First hole band in a continuum model of twisted bilayer WS₂ at 1.5°, with a 2 meV bias

Take a moiré period of 12.1 nm and a mass of 0.4 mₑ, rounded so that a wave p = (h, j), in reciprocal vectors 60° apart, costs 34|p|² = 34(h² + hj + j²) meV. Summing over g = (1, 0), (−1, 1), (0, −1), and with illustrative couplings, one valley's holes see −16 Σ cos(g·r + 128°) + 1 in layer 1 and −16 Σ cos(g·r − 128°) − 1 in layer 2. Tunnelling out of layer 2 multiplies by −24 Σ exp(iq·r), over q = (−1/3, −1/3), (2/3, −1/3), (−1/3, 2/3). Bloch vector k has p = k + G + K in layer 1 and k + G − K in layer 2, with K = (1/3, 1/3). G is any reciprocal vector. With bands E₁(k) ≤ E₂(k) ≤ …, bound the first one's width W and the gap Δ = min E₂ − max E₁, and test whether the band is topological.

Bounds not marked as approximate are rounded outwards (lower ones down, upper ones up), scaled squared distances up and margins down. Percentages and bounds on W and Δ come from the printed numbers.

The potential is at least −48.6 and the tunnelling at most 72 in norm, so H ≥ 34|p|² − 120.6. Using that on the waves beyond a cutoff, in the Schur complement, gives a lower matrix to set against Ritz's. At Γ and ±K, combine each wave with its turns by 120°, which takes (1, 0) to (−1, 1), and by 240°, weighted by 1, ωᵐ and ω²ᵐ, with ω = exp(2πi/3). H conserves this rotation index m, and the waves with |p|² ≤ 1/3 give these small matrices:

k | m | layer: diagonal entry | size of coupling | lowest level ≤ | with more waves
Γ | 0 | 1: 34/3 + 1 − 16 cos 128° ≈ 22.184; 2: 34/3 − 1 − 16 cos 128° ≈ 20.184 | 48 | −26.82 | [−29.99, −29.98]
Γ | 1 | 1: 34/3 + 1 − 16 cos 248° ≈ 18.33; 2: 34/3 − 1 − 16 cos 248° ≈ 16.33 | 24 | −6.69 | [−21.17, −21.16]
Γ | 2 | 1: 34/3 + 1 − 16 cos 8° ≈ −3.51; 2: 34/3 − 1 − 16 cos 8° ≈ −5.51 | 24 | −28.53 | [−30.04, −30.03]
K | 0 | 1: 34/3 + 1 − 16 cos 128° ≈ 22.18; 2: −1 | 24√3 | −32.56 | [−36.21, −36.20]
K | 1 | 1: 34/3 + 1 − 16 cos 8° ≈ −3.51 | – | −3.51 | [−23.48, −23.47]
K | 2 | 1: 34/3 + 1 − 16 cos 248° ≈ 18.33 | – | 18.33 | [−15.56, −15.55]
−K | 0 | 1: 1; 2: 34/3 − 1 − 16 cos 128° ≈ 20.184 | 24√3 | −32.06 | [−35.77, −35.76]
−K | 1 | 2: 34/3 − 1 − 16 cos 8° ≈ −5.51 | – | −5.51 | [−24.71, −24.70]
−K | 2 | 2: 34/3 − 1 − 16 cos 248° ≈ 16.33 | – | 16.33 | [−15.87, −15.86]

In the whole zone |k| ≤ 1/√3, and one lower matrix serves for all levels below −22 if the omitted waves lie higher:

waves | omitted waves at least | upper − lower for E₁ and E₂ at the corners
24 | 34(√(13/3) − 1/√3)² − 120.6 ≈ −44 | no bound
42 | 34(√(19/3) − 1/√3)² − 120.6 ≈ 7 | up to about 0.12
72 | 34(√(31/3) − 1/√3)² − 120.6 ≈ 116 | up to about 0.00017

The rotations and a mirror with complex conjugation leave 1/6 of the zone, a triangle with corners Γ = (0, 0), K′ = (2/3, −1/3) and K = (1/3, 1/3) (K′ is equivalent to −K). Cut it into cells, and let μ ≤ E₁ be the lower matrix's least eigenvalue. For any point c, μ − 34|k − c|² is concave in k, so its least value at the corners bounds the whole cell. With rounded entries, four triangles give E₁ ≥ −37.64:

corners | μ there | c | 34 × squared distance to c | least difference
Γ, (1/3, −1/6), (1/6, 1/6) | −30.04, −34.47, −34.70 | (0.24, 0.01) | 2.05, 0.80, 0.63 | −35.33
(1/6, 1/6), (1/3, −1/6), K | −34.70, −34.47, −36.21 | (0.33, 0.13) | 0.75, 2.96, 1.43 | −37.64
(1/3, −1/6), (1/2, 0), K | −34.47, −35.64, −36.21 | (0.33, 0.13) | 2.96, 0.81, 1.43 | −37.64
(1/3, −1/6), K′, (1/2, 0) | −34.47, −35.77, −35.64 | (0.58, −0.17) | 2.05, 0.69, 0.74 | −36.52

From above, freeze each cell's lowest state at its centre. Its energy is convex in k, so the corners prove E₁ ≤ −29.68:

corners | frozen state's energy there
Γ, (1/6, −1/12), (1/6, 1/6) | −29.68, −31.70, −33.89
(1/6, −1/12), (1/3, −1/6), (1/6, 1/6) | −32.19, −33.67, −33.03
(1/6, 1/6), (1/3, −1/6), K | −34.43, −31.52, −34.93
(1/3, −1/6), K′, K | −33.48, −33.50, −31.74

E₂ is bounded from below like E₁, after adding to the lower matrix a large multiple of the projector on the centre's lowest state, which has rank one. Conversely, E₁ ≤ −36.208 at K, E₁ ≥ −30.037 at Γ and E₂ ≤ −29.984 at Γ, so Δ ≤ 0.053 and W ≥ 6.171. The slack is the distance to that, as a share of it. Now bisect the worst cell repeatedly, each half keeping its parent's bound if that is better. Here the corner values and distances aren't rounded.

triangles, at most | min E₁ ≥ | max E₁ ≤ | min E₂ ≥ | W ≤ | slack | time
4 | −37.55 | −29.68 | −30.02 | 7.87 | 28% | 0.2 s
16 | −36.225 | −30.024 | −29.997 | 6.201 | 0.49% | 0.8 s
64 | −36.209 | −30.024 | −29.997 | 6.185 | 0.23% | 1.7 s

So 6.171 ≤ W ≤ 6.185 and 0.027 ≤ Δ ≤ 0.053 meV. The band is isolated, with Δ/W ≥ 0.0043, and has m = 2, 0 and 0 at Γ, K and −K. Up to sign, their sum is the Chern number modulo 3, so it isn't zero.

As the phase varies from its 128°, these are the lowest state's m and the least margin by which it lies below the next:

phase | Γ | K | −K
10° | 0, by 40 | 0, by 42 | 0, by 42
40° | 0, by 35 | 0, by 38 | 0, by 38
70° | 0, by 24 | 0, by 30 | 0, by 29
100° | 0, by 10 | 0, by 19 | 0, by 17
130° | 2, by 0.52 | 0, by 12 | 0, by 10
160° | 2, by 3.5 | 0, by 12 | 0, by 10

So bands 1 and 2 touch at Γ between 100 and 130°.